Local energies for a lattice exciton on a graph of seven sites and 15 bonds

The bonds ⟨ij⟩ are 1–2, 1–3, 1–4, 1–5, 1–6, 2–5, 2–6, 2–7, 3–5, 3–6, 3–7, 4–5, 4–6, 4–7, 5–6. An electron hops with amplitude −t and a hole with −t′. They have energy U on the same site and V on bonded sites. Enclose the lowest eigenvalue E₀ for
  (a) t = 2 on 2–7, 3–7, 4–7 and 1 elsewhere; t′ = 4 on 1–5, 1–6, 5–6 and 3 elsewhere; U = −2; V = 0
  (b) t = 2 on 1–5, 1–6, 5–6 and 1 elsewhere; t′ = 4; U = −3; V = −2

Bounds are rounded outwards (lower ones down, upper ones up). Percentages come from the rounded numbers as printed.

(a) Let ψ depend on the particles' sites, in the order named. No off-diagonal element is positive, so by Perron–Frobenius some ground state is nonnegative and has every symmetry. Up to the site permutations (1 5 6), (1 5), (2 3) and (2 4), the amplitudes (with their weights) are ψ₁ on [1,1] (3), ψ₂ on [1,2] (9), ψ₃ on [1,5] (6), ψ₄ on [1,7] (3), ψ₅ on [2,1] (9), ψ₆ on [2,2] (3), ψ₇ on [2,3] (6), ψ₈ on [2,7] (3), ψ₉ on [7,1] (3), ψ₁₀ on [7,2] (3), ψ₁₁ on [7,7] (1). The weight w counts the configurations that share an amplitude. H is symmetric for the squared norm Σ wψ², and ⟨H⟩ = Σ wψ(Hψ)/Σ wψ². On the amplitudes, H acts as
  (Hψ)₁ = −2ψ₁ − 9ψ₂ − 10ψ₃ − 3ψ₅
  (Hψ)₂ = −3ψ₁ − 2ψ₂ − 6ψ₃ − 3ψ₄ − ψ₆ − 2ψ₇
  (Hψ)₃ = −5ψ₁ − 9ψ₂ − 5ψ₃ − 3ψ₅
  (Hψ)₄ = −9ψ₂ − 2ψ₄ − 3ψ₈
  (Hψ)₅ = −ψ₁ − 2ψ₃ − 8ψ₅ − 3ψ₆ − 6ψ₇ − 2ψ₉
  (Hψ)₆ = −3ψ₂ − 9ψ₅ − 2ψ₆ − 3ψ₈ − 2ψ₁₀
  (Hψ)₇ = −3ψ₂ − 9ψ₅ − 3ψ₈ − 2ψ₁₀
  (Hψ)₈ = −3ψ₄ − 3ψ₆ − 6ψ₇ − 2ψ₁₁
  (Hψ)₉ = −6ψ₅ − 8ψ₉ − 9ψ₁₀
  (Hψ)₁₀ = −2ψ₆ − 4ψ₇ − 9ψ₉ − 3ψ₁₁
  (Hψ)₁₁ = −6ψ₈ − 9ψ₁₀ − 2ψ₁₁
The row sums are −24, −17, −22, −14, −22, −19, −17, −14, −23, −18, −17, so E₀ ≥ −24 (Gershgorin).

For any positive ψ, the lowest level is a weighted average of the entry-by-entry ratios Hψ/ψ, as the overlap of ψ with that nonnegative ground state shows. So the least ratio is a lower bound (Barta), while ⟨H⟩ is an upper bound. ψ = (5, 3, 4, 2, 4, 3, 3, 2, 4, 3, 3) gives Hψ = (−89, −60, −84, −37, −80, −63, −57, −39, −83, −63, −45), with ratios −17.8, −20, −21, −18.5, −20, −21, −19, −19.5, −20.75, −21, −15. The least gives E₀ ≥ −21, and ⟨H⟩ = (−1335 − 1620 − 2016 − 222 − 2880 − 567 − 1026 − 234 − 996 − 567 − 135)/(75 + 81 + 96 + 12 + 144 + 27 + 54 + 12 + 48 + 27 + 9) = −3866/195 ≤ −19.8256.

ψ = (20, 13, 18, 8, 18, 15, 13, 9, 20, 15, 11) gives Hψ = (−391, −259, −361, −160, −363, −288, −258, −169, −403, −295, −211), with ratios of about −19.55, −19.92, −20.06, −20, −20.17, −19.2, −19.85, −18.78, −20.15, −19.67, −19.18. The least gives E₀ ≥ −121/6 ≥ −20.1667, and ⟨H⟩ = (−23460 − 30303 − 38988 − 3840 − 58806 − 12960 − 20124 − 4563 − 24180 − 13275 − 2321)/(1200 + 1521 + 1944 + 192 + 2916 + 675 + 1014 + 243 + 1200 + 675 + 121) ≤ −19.8974.

Hence −20.1667 ≤ E₀ ≤ −19.8974, a gap of 1.5% of the trial energy's depth below the best unsymmetrized configuration (at −2). Numerically (uncertified) E₀ ≈ −19.9038, so the lower bound has 98% of the slack.

(b) Now
  (Hψ)₁ = −3ψ₁ − 12ψ₂ − 12ψ₃ − 3ψ₅
  (Hψ)₂ = −4ψ₁ − 6ψ₂ − 8ψ₃ − 4ψ₄ − ψ₆ − 2ψ₇
  (Hψ)₃ = −6ψ₁ − 12ψ₂ − 8ψ₃ − 3ψ₅
  (Hψ)₄ = −12ψ₂ − 4ψ₄ − 3ψ₈
  (Hψ)₅ = −ψ₁ − 2ψ₃ − 10ψ₅ − 4ψ₆ − 8ψ₇ − ψ₉
  (Hψ)₆ = −3ψ₂ − 12ψ₅ − 3ψ₆ − 4ψ₈ − ψ₁₀
  (Hψ)₇ = −3ψ₂ − 12ψ₅ − 4ψ₈ − ψ₁₀
  (Hψ)₈ = −3ψ₄ − 4ψ₆ − 8ψ₇ − 2ψ₈ − ψ₁₁
  (Hψ)₉ = −3ψ₅ − 8ψ₉ − 12ψ₁₀
  (Hψ)₁₀ = −ψ₆ − 2ψ₇ − 12ψ₉ − 2ψ₁₀ − 4ψ₁₁
  (Hψ)₁₁ = −3ψ₈ − 12ψ₁₀ − 3ψ₁₁
The row sums are −30, −25, −29, −19, −26, −23, −20, −18, −23, −21, −18, so E₀ ≥ −30.

ψ = (5, 4, 5, 3, 4, 3, 3, 2, 2, 2, 2) gives Hψ = (−135, −105, −130, −66, −93, −79, −70, −51, −52, −45, −36), with ratios of about −27, −26.25, −26, −22, −23.25, −26.33, −23.33, −25.5, −26, −22.5, −18. The least gives E₀ ≥ −27, and ⟨H⟩ = (−2025 − 3780 − 3900 − 594 − 3348 − 711 − 1260 − 306 − 312 − 270 − 72)/(75 + 144 + 150 + 27 + 144 + 27 + 54 + 12 + 12 + 12 + 4) ≤ −25.0801.

ψ = (17, 13, 16, 8, 9, 8, 7, 5, 5, 4, 3) gives Hψ = (−426, −328, −413, −203, −232, −195, −171, −125, −115, −102, −72), with ratios of about −25.06, −25.23, −25.81, −25.375, −25.78, −24.375, −24.43, −25, −23, −25.5, −24. The least gives E₀ ≥ −413/16 = −25.8125, and ⟨H⟩ = (−21726 − 38376 − 39648 − 4872 − 18792 − 4680 − 7182 − 1875 − 1725 − 1224 − 216)/(867 + 1521 + 1536 + 192 + 729 + 192 + 294 + 75 + 75 + 48 + 9) ≤ −25.3369.

Hence −25.8125 ≤ E₀ ≤ −25.3369, a gap of 2.1% of the trial energy's depth below the best unsymmetrized configuration (at −3). Numerically E₀ ≈ −25.3527, so the lower bound has 97% of the slack.